Weighted Anderson clusters for a spin-½ Heisenberg strip with four sites, one triangle and three squares per cell

Each cell n ∈ ℤ has spins aₙ, bₙ, cₙ and dₙ of length ½ (ħ = 1), and

H = Σₙ [aₙ·bₙ + bₙ·cₙ + 0.5 (aₙ·cₙ + cₙ·dₙ + dₙ·aₙ₊₁) + bₙ·aₙ₊₁ + cₙ·bₙ₊₁].

Bound the ground-state energy per cell, e, by sharing each coupling among its copies in a finite cluster, equally and then optimally.

Gaps come from the printed, rounded bounds.

If the translates of K add up to H, then e is at least K's lowest level. All bounds are verified and rounded outwards. On the consecutive sites a₁, b₁, c₁, d₁, a₂, b₂ (written a₁…b₂), equal shares give

K = (1/2) (a₁·b₁ + a₂·b₂ + a₁·c₁ + c₁·d₁ + d₁·a₂) + b₁·c₁ + b₁·a₂ + c₁·b₂.

The sectors of K begin at −2.006 for total spin 0 (5 multiplets), −1.953 for 1 (9), −0.800 for 2 (5) and 1.375 for 3 (1). So e ≥ −2.006.

On c₁…a₃, equal shares give

K = a₂·b₂ + b₂·c₂ + (1/2) a₂·c₂ + b₂·a₃ + c₁·b₂ + (1/4) (c₁·d₁ + c₂·d₂ + d₁·a₂ + d₂·a₃).

The sectors of K begin at −1.838 for total spin ½ (14 multiplets), −1.531 for 3/2 (14), −1.154 for 5/2 (6) and 1.375 for 7/2 (1). So e ≥ −1.838.

The lowest multiplet has ⟨c₁·d₁⟩ = −0.42 and ⟨c₂·d₂⟩ = −0.54; ⟨d₁·a₂⟩ = −0.54 and ⟨d₂·a₃⟩ = −0.42. To first order, moving part of a positive coupling to a copy with a higher mean raises the level. Optimizing and rounding gives

K = a₂·b₂ + b₂·c₂ + 0.5 a₂·c₂ + b₂·a₃ + c₁·b₂ + 0.3 c₁·d₁ + 0.2 c₂·d₂ + 0.2 d₁·a₂ + 0.3 d₂·a₃.

The sectors of K begin at −1.831 for total spin ½, −1.533 for 3/2, −1.154 for 5/2 and 1.375 for 7/2. So e ≥ −1.831.

Matrix-product states of bond dimension χ give e ≤ −1.499 (χ = 2), −1.719 (χ = 4), −1.743 (χ = 8), −1.747 (χ = 16) and −1.748 (χ = 48). For 12 of the 30 clusters tried, picked by their results, the table has the lower bound with equal shares, that level's total spin, and the bound with optimized shares. A gap is the distance to −1.748 as a fraction of |e| ≈ 1.748.

cluster | spins | states | equal shares | total spin | gap | optimized | gap | time
a₁…b₂ | 6 | 64 | −2.006 | 0 | 15% | −1.999 | 14% | 0.02 s
c₁…a₃ | 7 | 128 | −1.838 | ½ | 5.1% | −1.831 | 4.7% | 0.02 s
b₁…a₃ | 8 | 256 | −1.939 | 0 | 11% | −1.831 | 4.7% | 0.08 s
a₁…a₃ | 9 | 512 | −1.899 | ½ | 8.6% | −1.818 | 4.0% | 0.1 s
b₁…b₃ | 9 | 512 | −1.951 | ½ | 12% | −1.796 | 2.7% | 0.1 s
c₁…c₃ | 9 | 512 | −1.899 | ½ | 8.6% | −1.818 | 4.0% | 0.1 s
d₁…d₃ | 9 | 512 | −2.106 | ½ | 20% | −1.963 | 12% | 0.06 s
a₁…b₃ | 10 | 1024 | −1.899 | 0 | 8.6% | −1.796 | 2.7% | 0.2 s
c₁…a₄ | 11 | 2048 | −1.809 | ½ | 3.5% | −1.784 | 2.1% | 0.3 s
b₁…a₄ | 12 | 4096 | −1.861 | 0 | 6.5% | −1.783 | 2.0% | 0.7 s
b₁…b₄ | 13 | 8192 | −1.887 | ½ | 8.0% | −1.773 | 1.4% | 0.8 s
b₁…c₄ | 14 | 16384 | −1.856 | 0 | 6.2% | −1.773 | 1.4% | 3 s

So −1.773 ≤ e ≤ −1.748. The lower bound comes from the row b₁…b₄, by a separate certificate that is not printed. Optimized, b₁…b₃ already beats the −1.809 of eleven spins with equal shares. The cluster d₁…d₃, which cuts b₁·a₂, c₁·b₂, c₁·d₁ on the left and b₃·a₄, c₃·b₄, d₃·a₄ on the right, leaves an optimized gap of 0.215, which is 4.5 times the 0.048 of b₁…b₃, which cuts a₁·b₁, a₁·c₁, c₀·b₁ on the left and b₃·c₃, a₃·c₃, b₃·a₄ on the right. On c₁…a₄ optimizing gains 0.025. With the rest kept equal, reweighting aₙ·bₙ, bₙ·cₙ, bₙ·aₙ₊₁ and cₙ·bₙ₊₁ alone recovers 19% of the unrounded gain; aₙ·cₙ, cₙ·dₙ and dₙ·aₙ₊₁ alone, 48% (separate gains need not add up).

On b₁…c₄, the rounded shares below, listed from left to right, prove e ≥ −1.774. This cluster's −1.773 in the table above uses the shares before rounding. At the optimum, some state of the lowest level gives all copies of a term one mean. The means are uncertified.

term | copies' means at equal shares | new shares | common mean at the optimum | trial state
aₙ·bₙ | −0.29, −0.32, −0.36 | 0.38, 0.52, 0.1 | −0.333 | −0.320
bₙ·cₙ | −0.41, −0.29, −0.28, −0.44 | 0.1, 0.52, 0.38, 0 | −0.333 | −0.320
aₙ·cₙ | 0.09, 0.10, 0.22 | 0.25, 0.26, −0.01 | 0.142 | 0.121
bₙ·aₙ₊₁ | −0.54, −0.41, −0.37 | 0.01, 0.52, 0.47 | −0.361 | −0.361
cₙ·bₙ₊₁ | −0.35, −0.38, −0.41 | 0.47, 0.52, 0.01 | −0.362 | −0.361
cₙ·dₙ | −0.45, −0.47, −0.48 | 0.16, 0.3, 0.04 | −0.455 | −0.447
dₙ·aₙ₊₁ | −0.37, −0.40, −0.41 | 0.04, 0.3, 0.16 | −0.455 | −0.447

Periodic rings have the uncertified energies per cell −1.8271 for 2 cells (below [−1.773, −1.748]), −1.7782 for 3 (below) and −1.7641 for 4 (inside).

With coupling J on aₙ·cₙ, cₙ·dₙ and dₙ·aₙ₊₁, the cluster c₁…a₃ has these rounded best shares. The upper bounds use χ ≤ 16.

J | equal-share bound | shares of cₙ·dₙ | dₙ·aₙ₊₁ | e ≥ | e ≤
0.25 | −1.649 | 0.14, 0.11 | 0.1, 0.15 | −1.648 | −1.570
0.75 | −2.058 | 0.5, 0.25 | 0.25, 0.5 | −2.037 | −1.951
1 | −2.300 | 0.59, 0.41 | 0.41, 0.59 | −2.268 | −2.172
1.5 | −2.844 | 0.733, 0.767 | 0.767, 0.733 | −2.830 | −2.648